Slowest relaxation of a stirred mixture of 3 species

N particles react by
A + B ⇌ A + C, k = 3 forward, 2 back
A + B ⇌ B + C, k = 3 forward, 2 back
A + C ⇌ B + C, k = 2 forward, 2 back
A + C ⇌ 2C, k = 3 forward, 2 back
2B ⇌ 2C, k = 9 forward, 4 back
B + C ⇌ 2C, k = 3 forward, 2 back
at rates k·nn′/N, or k·n(n − 1)/N for like reactants. Bound the master equation's least nonzero decay rate Δ, over all compositions, as N → ∞.

All bounds are rounded outwards (lower ones down, upper ones up). The percentage width comes from the printed bounds.

Write dp/dt = −Hp/N. Detailed balance holds at A:B:C = 2:2:3, so H is similar to a sum of positive terms hᵢⱼ, one for each pair of particles. Two particles: H = [[6,−2,0,−2,0], [−3,7,0,−2,−4], [0,0,18,0,−8], [−3,−2,0,7,−4], [0,−3,−18,−3,16]] on AB,AC,BB,BC,CC; and H = 0 on any other pair. So a pair term has norm at most 29.511.

Upper bounds. The fractions obey a′ = −3ab − 5ac + 4bc + 2c², b′ = −3ab + 4ac − 18b² − 5bc + 10c², c′ = 6ab + ac + 18b² + bc − 12c². Near an equilibrium, linear observables are eigenfunctions up to an error of order 1/√N, so each nonzero eigenvalue x of the linearized dynamics is at least Δ. Among the species present, its matrix is minus the Jacobian. For absent species it is instead minus the rate matrix of one such particle in that background, which counts as lost when a reaction leaves two of them. For example, by composition A:B:C,
1:0:0 has [[0,0,0], [0,6,−2], [0,−3,7]], x(x − 4)(x − 9) = 0, so Δ ≤ 4.
2:2:3 has [[21,−6,−10], [−6,93,−58], [−15,−87,68]]/7, x(7x² − 182x + 639) = 0, so Δ ≤ (91 − 4√238)/7 ≤ 4.185.

Lower bounds. H² sums products of pair terms that coincide (≥ 0), share one particle (T) or are disjoint (R ≥ 0). If T + tR ≥ κH for n particles and some fixed t, averaging over the n-subsets of N particles gives T + tR(n − 3)/(N − 3) ≥ κH(N − 2)/(n − 2). For large N the left side is at most H², so Δ ≥ κ/(n − 2). For n = 3, κ is the least generalized eigenvalue away from the zero mode. On the class of connected states on which H acts:
AAB,AAC,ABB,ABC,ACC,BBB,BBC,BCC,CCC: H = [[12,−4,0,−2,0,0,0,0,0], [−6,14,0,−2,−4,0,0,0,0], [0,0,30,−2,−8,0,−4,0,0], [−6,−4,−6,20,−8,0,−4,−8,0], [0,−6,−18,−6,30,0,0,−4,−12], [0,0,0,0,0,54,0,−8,0], [0,0,−6,−2,0,0,32,−4,−24], [0,0,0,−6,−4,−54,−6,30,−12], [0,0,0,0,−6,0,−18,−6,48]], T = [[84,−52,12,−34,16,0,8,16,0], [−78,110,12,−22,−76,0,8,32,48], [12,8,516,−46,−192,0,−196,48,192], [−102,−44,−138,346,−176,216,−116,−224,240], [36,−114,−432,−132,638,216,264,−100,−636], [0,0,0,24,32,1944,0,−400,96], [12,8,−294,−58,176,0,902,−52,−1056], [36,48,108,−168,−100,−2700,−78,926,−492], [0,36,216,90,−318,324,−792,−246,1608]], κ = 0.7799
So Δ ≥ 0.779.

Lower bounds on Δ as n grows. Knabe's version uses only the n-particle gap ε and the pair term's norm, and the other columns are κ/(n − 2):
n | largest matrix | gap ε of H ≥ | Knabe (ε − 29.511)/(n − 2) | t = 0 | t = 1 | t = 100 | seconds
3 | 9 | 8.266 | none | 0.779 | 0.779 | 0.779 | 0.02
4 | 14 | 10.19 | none | 0.905 | 1.18 | 2.14 | 0.03
5 | 20 | 12.48 | none | 0.982 | 1.50 | 2.91 | 0.03
7 | 35 | 18.33 | none | 1.07 | 2.04 | 3.69 | 0.03
10 | 65 | 29.85 | 0.0423 | 1.13 | 2.71 | 3.971 | 0.05
15 | 135 | 51.9 | 1.72 | 1.18 | 3.38 | 3.9932 | 0.1
25 | 350 | 92.66 | 2.74 | 1.21 | 3.69 | 3.9963 | 0.7

So 3.9963 ≤ Δ ≤ 4, a width of 0.093% of the upper bound. A worst state (uncertified) at n = 25, t = 100 has mean composition 96:2:2%, against 100:0:0% for the best equilibrium above.